Jaynes–Cummings–Hubbard model on the diamond lattice at filling 1

Each site of the infinite diamond lattice holds any number of photons a, and one two-level atom with lowering operator σ, so that n = a†a + σ†σ counts excitations. A site has 4 neighbours.
H = −Σ_⟨ij⟩ K_ij + Σ u_i, with K_ij = a_i†a_j + h.c. and u = 6σ†σ − 12(a†σ + σ†a).
Bound e, the lowest energy per site at mean density ⟨n⟩ = 1.

Bounds and percentage ranges are rounded outwards (lower ends down, upper ends up), and the tail's coefficients down. Gaps and other percentages come from the printed numbers.

Anderson's bound writes H as a sum of overlapping cluster Hamiltonians h, each at least its lowest level. A chemical potential handles the density: replacing u by v = u + 9.3n shifts e by 9.3. Each h conserves N = Σ n, so small N can be diagonalized (levels at or near the minimum are rounded down, to certified floors). For the tail of large N, h is bounded by a sum of one-site floors, since ±K_ij ≤ n_i + n_j, and a tangent to the lower polariton, 3 − √(9 + 144n), gives u ≥ −25/4 − 4n.
A bond has h = −K₁₂ + ¼(v₁ + v₂). On |σ, σ⟩, |a, σ⟩, |a, a⟩, |aσ, 0⟩, |a², 0⟩ (symmetrized) it is [7.65, −3√2, 0, 0, 0; −3√2, 6.15, −3√2, −1, 0; 0, −3√2, 4.65, 0, −2; 0, −1, 0, 6.15, −3√2; 0, 0, −2, −3√2, 4.65]. For N = 0…6 the lowest levels are 0, −0.675, −1.0192, −1.005, −0.796, −0.459, −0.029. For whole n the floor is 0.325n − 1.5625 ≥ 0.32n − 1.5625 on each end, so h ≥ 0.32N − 3.125, which is at least −0.885 from N = 7 on. So e ≥ −9.3 + 2 × (−1.0192) ≥ −11.339.

For the star of bonds around a site, let h be 0.55u + 5.29n at the centre, plus the mean of 0.45u + 4.52n − 2K over its 4 neighbours. For N = 0…8 the lowest levels are 0, −0.559, −0.879, −1.091, −1.217, −1.2612, −1.227, −1.127, −0.973, and none is below −0.773 from there to N = 27. For whole n the floor is 1.09n − 3.4375 ≥ 0.18n − 3.4375 on the centre and 0.18n − 0.70313 ≥ 0.18n − 0.70313 on each of 4 tips, so h ≥ 0.18N − 6.25002, which is at least −1.2101 from N = 28 on. The stars add up to H with u replaced by u + 9.81n, so e ≥ −9.81 − 1.2612 ≥ −11.072.

Trial states bound e from above. The best Gutzwiller product of one-site states that was found has probabilities P(0), P(1), … ≈ 0.257, 0.524, 0.186, 0.030, 0.003, <0.001, … with |⟨a⟩| = 0.84 and |⟨σ⟩| = 0.41. From its unrounded amplitudes, on-site energy −8.0996 and hopping −2.827 give e ≤ −10.926. Products of clusters of 2 sites, holding 1/4 of the bonds, give −10.933. Those of 3 sites, holding 1/3 of the bonds, give −10.935.

In the table, a cluster's bonds first have equal weights within a class, each with its share of its ends. Then each u, n and bond gets its own weight. The chemical potential is optimized for every entry. Sectors up to the listed N are certified one by one, on symmetric states, which hold the lowest level by Perron–Frobenius. Gaps from the reweighted bounds to −10.935 are relative to T = 2.82, the size of the hopping energy in the cluster product.
clusters | sites | N ≤ | states in the largest sector | e ≥ (equal) | e ≥ (reweighted) | gap | seconds
bonds | 2 | 18 | 37 | −11.339 | −11.339 | 14% | 0.06
pairs of adjacent bonds | 3 | 11 | 254 | −11.189 | −11.184 | 8.8% | 0.4
stars | 5 | 27 | 36742 | −11.074 | −11.072 | 4.9% | 10

Once averaged over the lattice's symmetries, a state has the same ⟨n⟩, ⟨u⟩ and ⟨K⟩ throughout each class, and reweighting exploits that. The optimum of the equally weighted stars has these uncertified averages:
part | averages | its best share of the class's u or K
α: 1 site of degree 4 | ⟨n⟩ = 1.00, ⟨u⟩ = −8.21 | 0.55
β: 4 sites of degree 1 | ⟨n⟩ = 1.00, ⟨u⟩ = −8.31 | 0.45
4 bonds α–β | ⟨K⟩ = 1.41 | 1.00
After reweighting, ⟨u⟩ = −8.25 on sites and ⟨K⟩ = 1.41 on bonds. Leaving the weights of n or of u unoptimized gives −11.073 or −11.074. With all weights free, also making equivalent sites agree on every P(n) up to n = 4 gives −11.070. At the reweighted optimum (−11.072) the 5-site cluster has N = 5, and P(n) ≈ 0.228, 0.567, 0.184, 0.020, 0.001, <0.001, … on a site of degree 4, against 0.253, 0.529, 0.185, 0.030, 0.003, <0.001, … in the cluster product. Thus −11.070 ≤ e ≤ −10.935, and the Gutzwiller bound is too high by 0.31% to 5.2% of T.

With the hopping scaled by s, using reweighted pairs of adjacent bonds:
s | e ≥ | Gutzwiller e ≤
1/4 | −9.502 | −9.369
1/2 | −9.917 | −9.662
3/4 | −10.509 | −10.247
5/4 | −11.903 (limited by the tail) | −11.652
3/2 | −12.650 | −12.409
2 | −14.203 | −13.981
As e is concave in s, the true hopping energy at s = 1 is at least (−14.203 + 10.935)/1 = −3.268 and at most (−10.935 + 9.917)/0.5 = −2.036.